The magnetization curve of the spin-(1, ½) Heisenberg chain with single-ion anisotropy

Each cell n ∈ ℤ has spins aₙ and bₙ of lengths 1 and ½ (ħ = 1), and

H = H₀ − h Sᶻ_total, with H₀ = Σₙ [aₙ·bₙ + bₙ·aₙ₊₁ − 0.5 (aᶻₙ)²].

Bound M, the ground state's Sᶻ per cell, for h ≥ 0.

Bounds on energies, M and h are rounded outwards (lower ones down, upper ones up). Widths come from the printed bounds.

Let e(h) be the ground-state energy per cell. At h = 1.5, the translates of

K = 0.605 a₂·b₂ + 0.395 a₃·b₃ + 0.395 b₁·a₂ + 0.605 b₂·a₃ − 0.25 (aᶻ₂)² − 0.25 (aᶻ₃)² − 0.75 aᶻ₂ − 0.75 aᶻ₃ − 0.41 bᶻ₁ − 0.68 bᶻ₂ − 0.41 bᶻ₃

add up to H. The lowest sectors of K begin at −2.6381 for total Sᶻ = ½ (18 states), −2.6373 for 3/2 (12), −2.577 for 5/2 (5) and −1.75 for 7/2 (1). So e(1.5) ≥ −2.6381.

Below, L ≤ e comes in the same way from clusters of up to nine spins, with optimized weights. These are separate certificates, which are not printed, and L(1.5) = −2.63281 improves on the bound from K. A matrix-product state with ⟨H₀⟩ ≤ ε and magnetization m (both rounded safely) gives e ≤ U = ε − hm, rounded up. Reversing all spins shows that M ≥ 0 for h > 0. A ground state at h is a trial state at h′, so (h′ − h)M ≤ U(h) − L(h′), and the best h′ on each side gives the last column. A cluster certificate proves M = 1.5 for h > 2.851.

h | ε | m | U | L | proved M
0 | −1.8818 | 0.5 | −1.8818 | −1.8842 | within ±0.51
0.25 | −1.88184 | 0.5 | −2.00684 | −2.0073 | 0.490 to 0.501
0.5 | −1.88184 | 0.5 | −2.13184 | −2.13226 | 0.4981 to 0.5008
0.75 | −1.88184 | 0.5 | −2.25684 | −2.25728 | 0.4990 to 0.5012
1 | −1.88184 | 0.5 | −2.38184 | −2.38228 | 0.4993 to 0.5020
1.25 | −1.88184 | 0.5 | −2.50684 | −2.50742 | 0.4995 to 0.5039
1.5 | −1.88184 | 0.5 | −2.63184 | −2.63281 | 0.4996 to 0.5095
1.75 | −1.8818 | 0.5 | −2.7568 | −2.7592 | 0.49 to 0.65
2 | −1.4314 | 0.7389 | −2.9092 | −2.9184 | 0.60 to 0.87
2.25 | −1.1006 | 0.8949 | −3.1141 | −3.126 | 0.78 to 1.01
2.5 | −0.7412 | 1.0461 | −3.3564 | −3.3658 | 0.92 to 1.16
2.75 | −0.1917 | 1.2544 | −3.6413 | −3.6464 | 1.10 to 1.44
3 | 0.5 | 1.5 | −4 | −4 | 1.5

The trial energy −1.88184 − 0.5h exceeds L(0.25) by at most 0.00046 and L(1.5) by at most 0.00097, so 0.5 − 0.00046/(h − 0.25) ≤ M ≤ 0.5 + 0.00097/(1.5 − h) in between. For 0.4375 ≤ h ≤ 1.3125, this keeps M within 0.4975 to 0.5052, where 1/2 is 1/3 of saturation. The trial state at h = 0.25 has, averaged over n, ⟨aᶻₙ⟩ = 0.844, ⟨bᶻₙ⟩ = −0.344, ⟨aₙ·bₙ⟩ = −0.722, ⟨bₙ·aₙ₊₁⟩ = −0.722 and ⟨(aᶻₙ)²⟩ = 0.876.

At h = 1, the rows 0.25 and 1.5 give (−2.0073 + 2.38184)/0.75 ≤ M ≤ (−2.38184 + 2.63281)/0.5. That interval depends on the cluster (a run of sites in the order a₁, b₁, a₂, …) as follows. The row b₁…b₃ beats the −2.6381 of K on the same cluster, because K has simple weights in place of the optimal ones.

best of up to three clusters of each length, by the sum of both L | L(0.25) | L(1.5) | M(1) | width, as a part of saturation | time
a₁b₁a₂ | −2.101 | −2.869 | 0.37 to 0.98 | 41% | 0.05 s
a₁…b₂ | −2.035 | −2.661 | 0.462 to 0.559 | 6.5% | 0.1 s
b₁…b₃ | −2.016 | −2.638 | 0.487 to 0.513 | 1.7% | 0.1 s
a₁…b₃ | −2.0111 | −2.6372 | 0.494 to 0.511 | 1.1% | 0.4 s
b₁…b₄ | −2.0086 | −2.6339 | 0.4976 to 0.5042 | 0.44% | 0.7 s
a₁…b₄ | −2.0079 | −2.6337 | 0.4985 to 0.5038 | 0.35% | 3 s
first table (up to 9 spins) | −2.0073 | −2.63281 | 0.4993 to 0.5020 | 0.18% | 3 s

The rounded table can't prove an exactly flat plateau, but it limits how wide one can be. A state of magnetization M has ⟨H₀⟩ ≥ L + hM for every row of the first table. To be a ground state it must lie at or below every trial energy, which is possible only between the fields listed here for chosen values of M.

M | ⟨H₀⟩ ≥ | lowest h | highest h
0 | −1.8842 | 0 | (−1.88184 + 1.8842)/0.5 ≤ 0.01
1/2 | −1.88226 | 0 | (−1.4314 + 1.88226)/(0.7389 − 0.5) ≤ 1.89
1 | −0.8658 | (−0.8658 + 1.1006)/(1 − 0.8949) ≥ 2.23 | (−0.1917 + 0.8658)/(1.2544 − 1) ≤ 2.65